Enclosing the natural occupation numbers of BSe⁻

BSe⁻ has a bond of 1.84 Å, with z pointing from B to Se. Ĥ is the Coulomb Hamiltonian of 10 electrons (30 more are frozen) in 8 orbitals: 8σ² 9σ² 4π⁴ 10σ² of Hartree–Fock (RHF) in aug-cc-pVDZ, and the 3 virtual combinations closest to the STO-3G space. Its rounded integrals define a finite-basis problem, not the continuum one. Energies are in mEh, with totals counted from E(RHF) = −2424.499 Eh. The Fock levels are 8σ −685 (79% on Se), 9σ −319 (60% on Se), 4π −151 (86% on Se), 10σ −117 (79% on B), 5π 413 (86% on B) and 11σ 700 (59% on B). Percentages are uncertified weights of orbitals on atoms and, below, of vectors in excitations i → a of the RHF determinant (only the largest are listed).

ψ is the lowest of 328 ¹A₁ states (in C₂v), and n₁ ≥ … ≥ n₈ are the eigenvalues of its spin-summed one-electron density matrix. Given sharp floors L under its energy and β under the next level, bound them from the energies E and occupations of trial states φ: configuration interaction truncated by excitation rank. Bounds are rounded outwards. Widths are taken from the printed bounds; other table entries, intermediate steps and diagnostics use unrounded values.

As an exception, sums of occupations come from their rounded bounds. The margin (±) from Weyl's inequality is rounded up.

The second ¹A₁ level (90% 4π → 5π), rounded down, is β = 208. A verified Cholesky factorization of Ĥ − β plus a rank-one term proves that only ψ lies below it (this step needs the whole matrix, and is not timed below). A converged Temple bound gives L ≈ −53.897. By Eckart, the angle between φ and ψ has sin²θ ≤ (E − L)/(β − L). Half of any orbital's occupation is a probability, sin²α, and no measurement separates two states by more than their angle, so α moves by at most θ. By min–max this holds for each n_k.

CISD lies 3.7002 above L, so θ ≤ arcsin √(3.7002/261.897) ≈ 0.1192. Its n₆ = 0.0352 has α = 0.1331, so ψ's lies between 2 sin²(0.1331 − θ) and 2 sin²(0.1331 + θ), in [0.0003, 0.1246]. Its n₅ = 1.9607 has α = 1.4301, so ψ's lies between 2 sin²(1.4301 − θ) and 2 sin²(1.4301 + θ), in [1.867, 2]. Weyl's inequality with the trace distance gives only n₆ = 0.0352 ± 0.238, which does not even prove it positive. The last column divides by the uncertified true n₆ = 0.0434.
φ | dimension | ms to find φ | E − L | θ ≤ | true θ (uncertified) | n₅ of φ | of ψ | n₆ of φ | of ψ | width/n₆
RHF | 1 | <0.1 | 53.9 | 0.471 | 0.24 | 2 | [1.588, 2] | 0 | [0, 0.412] | 9.5
CISD | 44 | 0.3 | 3.70 | 0.120 | 0.050 | 1.9607 | [1.867, 2] | 0.0352 | [0.0003, 0.1246] | 2.9
CISDT | 127 | 0.7 | 1.19 | 0.0675 | 0.026 | 1.9603 | [1.914, 1.990] | 0.0406 | [0.011, 0.088] | 1.8
CISDTQ | 251 | 3 | 0.110 | 0.0205 | 0.0063 | 1.9568 | [1.944, 1.968] | 0.0431 | [0.032, 0.056] | 0.55
CISDTQ5 | 309 | 4 | 0.00466 | 0.00422 | 0.0012 | 1.9568 | [1.9542, 1.9592] | 0.0434 | [0.0409, 0.0459] | 0.12

With CISDTQ5's θ ≤ 0.00422:
occupation | φ's natural orbital | in φ | α | in ψ
n₁ | 82% 8σ | 1.9991 | 1.5498 | [1.99872, 1.99944]
n₂ | 45% 9σ | 1.9781 | 1.4660 | [1.9763, 1.9799]
n₃, n₄ | 100% 4π | 1.9777 | 1.4650 | [1.9759, 1.9795]
n₅ | 59% 10σ | 1.9568 | 1.4233 | [1.9542, 1.9592]
n₆, n₇ | 100% 5π | 0.0434 | 0.1478 | [0.0409, 0.0459]
n₈ | 100% 11σ | 0.0238 | 0.1093 | [0.0220, 0.0257]

The weak occupations, from n₆ on, add up to [0.103, 0.118], while 10 less the others gives [0.102, 0.119]. Between 0.02 and 1.98, a common rule for choosing active orbitals, lie n₂ to n₈, and provably no others. Lowering L by 0.1 would widen n₆ to [0.032, 0.056], by 1 to [0.014, 0.087] and by 10 to [0, 0.224].

Varying B–Se, with new orbitals, CISDTQ5 gives:
B–Se | E − L | β − L | θ ≤ | n₅ of φ | of ψ | n₆ of φ | of ψ
1.60 Å | 0.00302 | 321 | 0.00307 | 1.9692 (10σ) | [1.9677, 1.9708] | 0.0375 (5π) | [0.0358, 0.0392]
1.84 Å | 0.00466 | 262 | 0.00422 | 1.9568 (10σ) | [1.9542, 1.9592] | 0.0434 (5π) | [0.0409, 0.0459]
2.20 Å | 0.00352 | 192 | 0.00429 | 1.9380 (9σ) | [1.9349, 1.9410] | 0.0530 (5π) | [0.0502, 0.0559]
2.50 Å | 0.00132 | 144 | 0.00303 | 1.9230 (10σ) | [1.9206, 1.9254] | 0.0737 (11σ) | [0.0713, 0.0760]
2.90 Å | 0.000425 | 97 | 0.00210 | 1.8705 (10σ) | [1.8684, 1.8726] | 0.1363 (11σ) | [0.1341, 0.1384]

So n₆ rises at each step from 1.60 Å to 2.90 Å.